Delsarte–Yudin bounds for 49 particles on a circle with the double-Gaussian potential exp(−4r²) − 0.5 exp(−12r²)

N = 49 classical particles lie on the unit circle in ℝ², and r is the chord between two. The energy E sums exp(−4r²) − 0.5 exp(−12r²) over all 1176 pairs, and E₀ is its minimum. Particles may coincide.

Bounds are rounded outwards (lower ones down, upper ones up). Gaps and the slack on the trial come from the printed bounds, and shares of the slack are rounded so that they add up.

Write exp(−4r²) − 0.5 exp(−12r²) as f(t), with t = x·y = 1 − r²/2. For a pair at the angle θ put P_k(t) = cos kθ. By the addition theorem, each structure factor S_k = 1 + (2/49) Σ_pairs P_k(t) is a sum of squares. For h = Σ c_k P_k,
E = 1200.5 c₀ − 24.5 h(1) + Σ_pairs (f − h) + 24.5 Σ_(k≥1) c_k S_k,
so E₀ ≥ 1200.5 c₀ − 24.5 h(1) if h ≤ f and c₁, c₂, … ≥ 0. Numerically f = 0.102 + 0.188 P₁ + 0.145 P₂ + 0.0908 P₃ + 0.0427 P₄ + 0.00920 P₅ − 0.00894 P₆ − 0.0156 P₇ − 0.0156 P₈ + … The negative P₆ term rules out h = f.

Linear programs find h, and interval arithmetic proves h ≤ f. The dual optimum (uncertified) gives a particle w partners at each contact point t, and its first negative S_k shows the least degree worth trying next.
degree | t (w) with w ≥ 0.01 | f(t) | lower bound | next S_k ≤ −0.002 (k ≤ 49) | seconds
1 | −0.021 (48) | 0.0003 | 0.3 | S₂ = −47 | 0.1
2 | −1 (16.2), 0.479 (31.8) | 1×10⁻⁷, 0.015 | 12.0 | S₃ = −47 | 0.05
3 | −0.71 (24.3), 0.689 (23.7) | 1×10⁻⁶, 0.083 | 47.8 | S₄ = −47 | 0.1
4 | −1 (9.5), −0.346 (18.8), 0.723 (16.6), 1 (3.1) | 1×10⁻⁷, 2×10⁻⁵, 0.108, 0.5 | 81.29 | S₅ = −37 | 0.08
5 | −0.888 (14.8), −0.153 (14.4), 0.675 (13.4), 1 (5.3) | 3×10⁻⁷, 0.0001, 0.074, 0.5 | 89.73 | S₆ = −13 | 0.07
7 | −1 (3.4), −0.841 (11.7), −0.178 (13.4), 0.638 (13.7), 1 (5.9) | 1×10⁻⁷, 4×10⁻⁷, 8×10⁻⁵, 0.055, 0.5 | 90.324 | S₉ = −16 | 0.07
9 | −0.923 (11.4), −0.711 (3.9), −0.179 (13.1), 0.635 (13.7), 1 (5.9) | 2×10⁻⁷, 1×10⁻⁶, 8×10⁻⁵, 0.054, 0.5 | 90.347 | S₁₀ = −9.1 | 0.1
12 | −0.901 (14), −0.223 (14), 0.623 (14), 1 (6) | 2×10⁻⁷, 6×10⁻⁵, 0.049, 0.5 | 90.370 | – | 0.1

The best of 300 descents puts the particles on 7 sites, to within r = 0.02: 1 site holding 8, 5 sites holding 7 and 1 site holding 6. Between sites t runs from −0.922 to 0.645. Its S_k start 0.019, 0.038, 0.012, 0.021, 0.23, 0.55, 48, 0.21. Its verified energy gives 90.370 ≤ E₀ ≤ 90.758. Random positions average 120.54, so the correlation energy (the amount that the upper bound saves) is 29.78. Relative to the correlation energy, the gap is 304% at degree 1, 264% at 2, 144% at 3, 32% at 4, 3.5% at 5, 1.5% at 7, 1.4% at 9 and 1.3% at 12.

A short certificate is exactly
h = 0.085436 + 0.1577 P₁ + 0.12259 P₂ + 0.07828 P₃ + 0.03933 P₄ + 0.01402 P₅ + 0.00264 P₆,
with h ≤ f proved on 19 subintervals. It has h(1) = 0.499996 against f(1) = 0.5, so E₀ ≥ 90.316. Its slack on the trial is 0.442. From unrounded values, the S_k supply 78.5% of that, including S₁ (16.6%), S₂ (26.1%), S₃ (5.1%), S₄ (4.5%), S₅ (18.1%) and S₆ (8.1%). The table shares out the rest, assigning the trial's pairs to the nearest local minimum of f − h.
t | P₁, P₂, P₃, P₄, P₅, P₆ | f | h | pairs | share of slack
−1 | −1, 1, −1, 1, −1, 1 | 1×10⁻⁷ | −0.000004 | 49 | 0.4%
−0.841 | −0.841, 0.415, 0.144, −0.656, 0.96, −0.959 | 4×10⁻⁷ | −2×10⁻⁷ | 294 | 1.3%
−0.177 | −0.177, −0.937, 0.509, 0.757, −0.777, −0.482 | 0.000081 | 0.000061 | 342 | 5.0%
0.638 | 0.638, −0.186, −0.875, −0.931, −0.313, 0.532 | 0.055159 | 0.055156 | 343 | 14.7%
1 | 1, 1, 1, 1, 1, 1 | 0.500000 | 0.499996 | 148 | 0.1%

The same h gives E₀ ≥ 0.042718N² − 0.249998N for every N.
N | lower | trial's sites × occupancy | upper
47 | 82.614 | 5×7 + 2×6 | 82.934
48 | 86.422 | 1×8 + 4×7 + 2×6 | 87.022
49 | 90.316 | 1×8 + 5×7 + 1×6 | 90.758
50 | 94.295 | 1×8 + 6×7 | 94.523
51 | 98.359 | 3×8 + 3×7 + 1×6 | 99.065

Must particles come close? If all pairs have r ≥ r₀, h ≤ f is only needed there, and degree 49 gives E ≥ 90.585 for r₀ = 0.02 and E ≥ 93.61 for r₀ = 0.05. The last exceeds the upper bound, so every ground state has a pair with r < 0.05.